Magnetization steps of spins 1 on a centred octahedron

All 7 sites have spin s = 1. H = Σ J Sᵢ·Sⱼ over 18 bonds:
J = 2 on 1–7, 2–7, 3–7, 4–7, 5–7, 6–7
J = 1 on 1–2, 1–3, 1–4, 1–5, 2–3, 2–5, 2–6, 3–4, 3–6, 4–5, 4–6, 5–6
Bound the lowest energy E(S) of each total spin. With M the total Sᶻ, which M are provably the ground state's in H − hM?

Bounds on E(S) are rounded outwards (lower ones down, upper ones up). Gaps, steps and percentages come from the printed numbers.

The polarized state has E(7) = 12×1 + 6×2 = 24. A magnon Σ uᵢS⁻ᵢ lowers this by ε if εuᵢ = Σⱼ J sⱼ(uᵢ − uⱼ). Here Σⱼ J sⱼ is 6 on {1…6} and 12 on {7}, which leads to ε(ε − 6)³(ε − 8)²(ε − 14) = 0. The largest ε is 14. With each spin split into 2s spins 1/2, magnons are bosons whose hard cores and SᶻSᶻ repulsion (J > 0) only raise the energy, so E(7 − k) ≥ 24 − 14k, and ε is the saturation field. A mode with this ε has u = 1 on {1…6} and −6 on {7}.

For S = 5, split H − 6M into solvable pieces and their symmetry images, whose minima add up to a lower bound. S(A) sums the spins on the sites A, and a ⊗ b → c gives the sizes of two spins and of their sum. M′ is a piece's own M:
  S₇·S(1…6) is least at 1 ⊗ 6 → 5: −7
  0.125 S(1,2,3)² − 0.75M′ is least at spin 2: 0.125×6 − 0.75×2 = −0.75 [8 images]
  0.125 S(1,2,3,7)² − 0.75M′ is least at spin 2: 0.125×6 − 0.75×2 = −0.75 [8 images]
Bonds in several pieces get their full J: 4×0.25 = 1 on 1–2; 1 + 4×0.25 = 2 on 1–7 (and bonds equivalent by symmetry). The pieces' fields total 8×0.75 = 6 on every site. Subtract the squares' s(s+1) terms, 14. The sum is −7 − 8×0.75 − 8×0.75 − 14 = −33, so at M = S, E(S) ≥ −33 + 6S.

A moment bound minimizes ⟨H⟩ requiring only ⟨O†O⟩ ≥ 0 for spin polynomials O of a given degree (at degree 3, scalars and vectors on connected sites), and that S² acts as S(S+1) in the moments used. From degree 2 it also uses two facts about a sector's lowest state: ⟨[H, Sᵢ·Sⱼ×Sₖ]⟩ = 0, and ⟨[O, [H, O]]⟩ ≥ 0 for O = Σ c Sᵢ·Sⱼ. At S = 5 the sizes are 3 (<0.1 s), 20 (<0.1 s) and 80 (0.5 s) moments. Certified bounds on E(S), with the pieces retuned for each S:
S | multiplets | magnons ≥ | pieces ≥ | degree 1 ≥ | degree 2 ≥ | degree 3 ≥ | trial ≤
6 | 6 | 10.000 | 9.142 | −3.166 | 9.999 | 9.999 | 10.000
5 | 21 | −4.000 | −3.000 | −7.746 | −2.001 | −2.001 | −1.999
4 | 49 | −18.000 | −8.000 | −11.325 | −6.001 | −6.001 | −5.999
3 | 84 | −32.000 | −12.000 | −13.899 | −9.001 | −9.001 | −8.999
2 | 105 | −46.000 | −14.000 | −15.465 | −11.001 | −11.001 | −10.999
1 | 91 | −60.000 | −16.000 | −16.001 | −12.001 | −12.001 | −11.999
0 | 36 | −74.000 | −16.000 | −15.001 | −12.001 | −12.001 | −11.999

Relative to the spectrum's width, about 24 + 11.999 = 35.999, the worst gaps to the trial energies are 172% for magnons (at S = 0), 11% for pieces (at S = 0), 37% for degree 1 (at S = 6), mere rounding for degree 2 and mere rounding for degree 3.

M = S is lowest wherever its trial energy − hS is below the lower bound − hS′ of every other spin S′. That proves these steps below saturation:
  M = 1 between h = −11.999 + 12.001 = 0.002 and −11.001 + 11.999 = 0.998
  M = 2 between h = −10.999 + 12.001 = 1.002 and −9.001 + 10.999 = 1.998
  M = 3 between h = −8.999 + 11.001 = 2.002 and −6.001 + 8.999 = 2.998
  M = 4 between h = −5.999 + 9.001 = 3.002 and −2.001 + 5.999 = 3.998
  M = 5 between h = −1.999 + 6.001 = 4.002 and 10 + 1.999 = 11.999
  M = 6 between h = 10 + 2.001 = 12.001 and 24 − 10 = 14
The widest of these, at 5/7 of the full M, spans 57% of the saturation field. The table leaves M = 0 undecided.